Nucleation of superconductivity at a surface in a reversing magnetic field

The linearized Ginzburg–Landau operator H = −∂²/∂x² + (−i∂/∂y − A(x))² acts in the continuum half-plane, with ∂ψ/∂x = 0 at x = 0. The field B = A′ is 0 for 0 < x < 2, −1 for 2 < x < 3 and 1 for x > 3, and A(0) = 0. Enclose E, the bottom of the spectrum.

Bounds are rounded outwards (lower ones down, upper ones up), and the least values of G and the parabolas' minima are rounded down. Gaps come from the printed numbers.

Here A = 0, −x + 2 and x − 4 in turn. For ψ = e^(iky)f(x), the potential for f is (A − k)², with lowest level E(k).

From above, take f = 63 + 4x − 4x² on 0 < x < 4.5, and 0 elsewhere.
x | ∫f² | ∫f′² | ∫Af² | ∫A²f²
0 to 2 | 114286/15 | 224/3 | 0 | 0
2 to 3 | 34403/15 | 784/3 | −30611/30 | 66929/105
3 to 4.5 | 8523/10 | 1032 | −20457/40 | 107451/280
The best k is ⟨A⟩ ≈ −0.1423, with energy 0.1271 + 0.0949 − 0.0202, so E ≤ 0.202.

At k = −0.1, for any continuous F, expanding ∫(f′ + Ff)² ≥ 0 bounds E(k) by the least of G = F′ − F² + (A + 0.1)².
x | F | G | least
0 to 0.25 | 0.12x | 0.13 − 0.0144x² | 0.129
0.25 to 0.5 | 0.12x | 0.13 − 0.0144x² | 0.126
0.5 to 0.75 | 0.12x | 0.13 − 0.0144x² | 0.121
0.75 to 1 | 0.12x | 0.13 − 0.0144x² | 0.115
1 to 1.25 | 0.12x | 0.13 − 0.0144x² | 0.107
1.25 to 1.5 | 0.12x | 0.13 − 0.0144x² | 0.097
1.5 to 1.75 | −0.06 + 0.16x | 0.1664 + 0.0192x − 0.0256x² | 0.121
1.75 to 2 | −0.06 + 0.16x | 0.1664 + 0.0192x − 0.0256x² | 0.102
2 to 2.25 | −0.14 + 0.2x | 4.5904 − 4.144x + 0.96x² | 0.118
2.25 to 2.5 | −0.14 + 0.2x | 4.5904 − 4.144x + 0.96x² | 0.126
2.5 to 2.75 | 0.16 + 0.08x | 4.4644 − 4.2256x + 0.9936x² | 0.110
2.75 to 3 | 0.82 − 0.16x | 3.5776 − 3.9376x + 0.9744x² | 0.118
3 to 3.25 | 1.06 − 0.24x | 13.8464 − 7.2912x + 0.9424x² | 0.104
3.25 to 3.5 | 0.15 + 0.04x | 15.2275 − 7.812x + 0.9984x² | 0.115
above 3.5 | −1.46 + 0.5x | 13.5784 − 6.34x + 0.75x² | 0.179
The boundary term has the right sign, as F(0) = 0 ≥ 0, so E(−0.1) ≥ 0.097, against an uncertified estimate of 0.152.

Outside −3.5 ≤ k ≤ 2.5, |A − k| ≥ 2.5 for 0 ≤ x ≤ 3. Any zero of A − k then has 2.5 magnetic lengths of uniform field on each side. Cut out with Neumann ends, that oscillator starts above 0.98|B|, and the potential is higher everywhere else, so E(k) ≥ 0.98. In between, E(k) − k² is a minimum of functions linear in k, so it's concave and lies above its chords. Fine step potentials bound E(k) at each node:
k | E(k) ≥ | parabola below E back to the last node (rounded) | its minimum
−3.5 | 9.425 | – | –
−0.7 | 0.447 | k² + 0.9936k + 0.6525 | 0.447 at −0.7
−0.2 | 0.161 | k² + 0.3280k + 0.1866 | 0.161 at −0.2
−0.1 | 0.152 | k² + 0.2100k + 0.1630 | 0.151 at −0.11
0 | 0.159 | k² + 0.1700k + 0.1590 | 0.151 at −0.09
0.2 | 0.228 | k² + 0.1450k + 0.1590 | 0.159 at 0
1.1 | 0.993 | k² − 0.4500k + 0.2780 | 0.227 at 0.23
2.5 | 0.999 | k² − 3.595714k + 3.738286 | 0.505 at 1.80
The weakest stretch, −0.1 to 0, gives E ≥ 0.151.

Finite elements at k = −0.094 give E ≤ 0.152232. Adding nodes where the bound is weakest, with each E(k) bounded to five places:
nodes | weakest k | lower | gap/max abs(B) | seconds
2 | 0.20 | −4.3 | 4.5 | 0.5
4 | −0.43 | −0.03 | 0.18 | 0.9
7 | −0.15 | 0.1492 | 0.0030 | 1
9 | −0.09 | 0.152200 | 3.2e-5 | 2
With 9 nodes, the parabolas stay above the unrounded upper bound outside [−0.1, −0.08], so any minimizing k lies there.

At k = −0.094, ⟨x⟩ ≈ 1.36, ⟨(A − k)²⟩ ≈ 0.0627 and E″ ≈ 1.7, and the regions hold 0.7605, 0.1604 and 0.0791 of the state (uncertified). The band dips at least 0.847 below the bulk Landau level 1.